11 repelling beads joined by 12 springs into two beads bridged by strands of 3, 4 and 5 springs

Classical beads a to k move in three dimensions. Each of the springs ab, ag, ak, bc, cd, de, dh, ef, fg, hi, ij, jk has the energy r²/2, and each of the 55 pairs of beads adds 1/r, r being their distance. Springs can cross. Enclose the lowest energy E₀.

Bounds are rounded outwards (lower ones down, upper ones up), the best c down, and energies in other dimensions up. Gaps come from the printed bounds.

For any w > 0, 1/r ≥ m(w) − wr²/2 with m = (3/2)w^(1/3), and equality at w = 1/r³. Giving each pair a weight w leaves Σ m(w) plus a quadratic form in the positions, with the matrix Ω = L − L(w), where L is the springs' graph Laplacian and L(w) that of the weights. So Ω ⪰ 0 proves E₀ ≥ Σ m(w).

Equal weights. The degrees are 3, 2, 2, 3, 2, 2, 2, 2, 2, 2, 2, and det(λ − L) = λ(λ⁵ − 11λ⁴ + 43λ³ − 72λ² + 49λ − 11)(λ⁵ − 13λ⁴ + 63λ³ − 140λ² + 139λ − 47). Its lowest nonzero root, 0.457, must cover the eigenvalue 11w of L(w), so w = 0.04154 (rounded down) and E₀ ≥ 28.57.

Paths. There are 12, 15, 18, 10 pairs at graph distances D = 1, 2, 3, 4. Try w = c/D³. By Cauchy–Schwarz a pair's r² is at most D times the sum of r² along a shortest path, so it loads each spring there by c/D², shared equally among such paths. The loads, divided by c, are
ak dh: 1 + 3/4 + 5/9 + 5/16 = 2.6181
ag de: 1 + 3/4 + 5/9 + 3/16 = 2.4931
ab cd: 1 + 3/4 + 5/9 + 2/16 = 2.4306
hi jk: 1 + 2/4 + 4/9 + 4/16 = 2.1944
bc: 1 + 2/4 + 5/9 + 2/16 = 2.1806
ef fg: 1 + 2/4 + 4/9 + 3/16 = 2.1319
ij: 1 + 2/4 + 3/9 + 4/16 = 2.0833
Loads up to 1 keep Ω ⪰ 0, so c ≈ 0.3820. The unrounded c gives m ≈ 1.0883, 0.5442, 0.3628, 0.2721 and E₀ ≥ 30.47. Testing Ω directly allows c = 0.4933, for 33.18.

Free weights. E is convex in the Gram matrix of the beads, so its minimum in 10 dimensions is easy to find, and its unrounded distances give the best w, here rounded down.
pairs | D | r | w | m
ab cd | 1 | 1.392 | 0.37 | 1.0769
ag de | 1 | 1.448 | 0.329 | 1.0355
ak dh | 1 | 1.485 | 0.305 | 1.0097
bc | 1 | 1.327 | 0.428 | 1.1304
ef fg | 1 | 1.329 | 0.426 | 1.1287
hi jk | 1 | 1.356 | 0.4 | 1.1052
ij | 1 | 1.323 | 0.431 | 1.1331
ac bd | 2 | 2.411 | 0.0713 | 0.6220
af df | 2 | 2.514 | 0.0629 | 0.5965
aj di | 2 | 2.643 | 0.0541 | 0.5673
bg ce | 2 | 2.199 | 0.094 | 0.6820
bk ch | 2 | 2.390 | 0.0732 | 0.6275
eg | 2 | 2.343 | 0.0777 | 0.6401
eh gk | 2 | 2.673 | 0.0523 | 0.5610
hj ik | 2 | 2.430 | 0.0696 | 0.6170
ad | 3 | 2.921 | 0.0401 | 0.5134
ae dg | 3 | 2.990 | 0.0374 | 0.5016
ai dj | 3 | 3.294 | 0.0279 | 0.4549
be cg | 3 | 2.819 | 0.0446 | 0.5319
bf cf | 3 | 2.783 | 0.0463 | 0.5386
bh ck | 3 | 3.129 | 0.0326 | 0.4792
bj ci | 3 | 3.179 | 0.0311 | 0.4717
ei gj | 3 | 3.657 | 0.0204 | 0.4099
fh fk | 3 | 3.576 | 0.0218 | 0.4190
hk | 3 | 3.074 | 0.0344 | 0.4878
ah dk | 4 | 3.344 | 0.0267 | 0.4483
bi cj | 4 | 3.444 | 0.0244 | 0.4351
ej gi | 4 | 4.059 | 0.0149 | 0.3691
ek gh | 4 | 3.788 | 0.0184 | 0.3960
fi fj | 4 | 4.223 | 0.0132 | 0.3545
Ω has the diagonal 1.676, 0.785, 0.785, 1.676, 0.885, 0.86, 0.885, 0.966, 0.913, 0.913, 0.966, and exact elimination finds only the positive pivots 1.68, 0.548, 0.239, 0.413, 0.509, 0.245, 0.005, 0.142, 0.01, 0.007. So E₀ ≥ 34.783. Weights of 14 digits (0.01 s) give 34.799605, and with the best of 150 descents in 3D,
34.799605 ≤ E₀ ≤ 34.799606.

Relative to the upper bound, the gap is 18% with equal weights, 12% with paths, 4.7% with the best c and under 0.0001% with free weights. The relaxed optimum spans 3 dimensions (numerically), with Σx² = 20.8, 13.5, 5.56 along its principal axes. The best energies found in 1D (46.6454) and in 2D (35.4828) obey the same bound.